Lowest energy at 3 flux quanta per cell in a rectangular lattice with plane group p2gg

A spinless charge in the infinite plane has H = (−i∇ − A)² + V, with

V = 0.6 C₁ − 0.4 C₂
C₁ = cos x cos y
C₂ = sin x sin 2y

The coordinates are the phases bᵢ·r of the cell's reciprocal basis, so ∇² = ∂x² + 0.5∂y², with energies in units of ħ²b₁²/2m. Reciprocal vectors G = (h, j) have integer entries, and |G|² = h² + 0.5j². Lengths are in units of 1/b₁. The field B = curl A is uniform, and B times the cell's area is 2π × 3. Bound the bottom E₀ of the spectrum.

Bounds are rounded outwards (lower ones down, upper ones up) unless marked ≈, and the factors exp(−X/2) and √(1 − exp(−X)) below are rounded up. Percentages come from the printed numbers.

The cell's area is 4π²/√0.5, so B ≈ 0.3376186, and without V the Landau levels are (2n + 1)B. Term by term V ≥ −(0.6×1 + 0.4×1) = −1, and subdividing the cell proves V ≥ v = −0.626. Hence E₀ ≥ B + v ≥ −0.289. By the diamagnetic inequality, E₀ is also at least its value with no field, which plane waves put above −0.072. To mix the two, let K = (−i∇ − A)² ≥ B and write H = 0.6K + (0.4K + V). The bracket is at least the bottom of −0.4∇² + V, which plane waves put above −0.164. So E₀ ≥ 0.6B − 0.164 ≥ 0.038, better than either.

Let P project on the lowest Landau level. It turns a wave exp(iG·r) into exp(−X/2) times a unitary, with X = |G|²/2B. These are the waves of V and V²:

wave | G² | sum of coefficients' sizes ≤ | X | exp(−X/2) ≤
C₁ | 1.5 | 1 | 2.22 | 0.330
C₂ | 3 | 1 | 4.44 | 0.109
C₃ = cos 2y | 2 | 1 | 2.96 | 0.228
C₄ = cos 2x | 4 | 1 | 5.92 | 0.052
C₅ = sin 2x sin y | 4.5 | 1 | 6.66 | 0.036
C₆ = cos 2x cos 2y | 6 | 1 | 8.89 | 0.012
C₇ = cos 4y | 8 | 1 | 11.8 | 0.003
C₈ = sin 2x sin 3y | 8.5 | 1 | 12.6 | 0.002
C₉ = cos 2x cos 4y | 12 | 1 | 17.8 | 0.001

So ‖PVP‖ ≤ 0.6×0.33 + 0.4×0.109 = 0.2416. Each wave leaks out of the level with amplitude √(1 − exp(−X)), so the squared coupling to higher levels is at most (0.6×0.945 + 0.4×0.995)² ≤ 0.932. It's also at most ‖PV²P‖, and
V² = 0.13 + 0.09 C₃ + 0.05 C₄ − 0.12 C₅ + 0.09 C₆ − 0.04 C₇ − 0.12 C₈ + 0.04 C₉
makes that at most 0.13 + 0.09×0.228 + 0.05×0.052 + 0.12×0.036 + 0.09×0.012 + 0.04×0.003 + 0.12×0.002 + 0.04×0.001 ≤ 0.159. The two blocks of H are at least B − 0.2416 ≥ 0.0960 and 3B + v ≥ 0.3868. The 2×2 matrix with that diagonal and squared coupling 0.159 gives E₀ ≥ −0.184, which is no improvement. From above, the level's Gaussian state damps each wave by exp(−X). Centred at (0, 1)π, where C₁ ≈ −1.00 and C₂ ≈ 0, it gives E₀ ≤ 0.273.

The unitaries for (1, 0) and (0, 1) commute up to exp(±2πi × 1/3), so they reduce to 3×3 clock and shift matrices, times phases exp(iθ₁) and exp(iθ₂). Now let P keep N levels. At each θ, Ritz's method gives an upper bound. Any E < (2N + 1)B + v is a lower one if no eigenvalue falls below it on subtracting [PV²P − (PVP)²]/[(2N + 1)B + v − E] (Schur). The best state's energy is stationary in θ, so a grid of half-spacing δ misses it by at most ½Σ|V(G)|(|h| + |j|)²δ² ≈ 3.00δ², an allowance that the lower bounds include.

N | (2N + 1)B + v | E₀ ≥ | E₀ ≤ | width/(B − E₀) | allowance for θ | time
1 | 0.39 | −0.053 | 0.199 | 132% | 0.0011 | 2.8 s
2 | 1.06 | 0.086 | 0.195 | 57% | 0.0011 | 1.7 s
4 | 2.41 | 0.139 | 0.163 | 13% | 0.00013 | 2.7 s
8 | 5.11 | 0.1466 | 0.1480 | 0.73% | 1.4×10⁻⁵ | 4.8 s
20 | 13.22 | 0.146919 | 0.146935 | 0.0084% | 1.4×10⁻⁵ | 13 s

So 0.146919 ≤ E₀ ≤ 0.146935, and the lattice lowers the energy by between 0.190683 and 0.190700. The lowest level's upper bound alone finds 73% of the proved 0.190683. At other fields:

flux quanta | B | E₀ | B − E₀
0 | 0 | [−0.072, −0.071] | [0.071, 0.072]
2 | 0.2251 | [0.059, 0.060] | [0.165, 0.167]
3 | 0.3376186 | [0.146919, 0.146935] | [0.190683, 0.190700]
6 | 0.6752 | [0.388, 0.390] | [0.285, 0.288]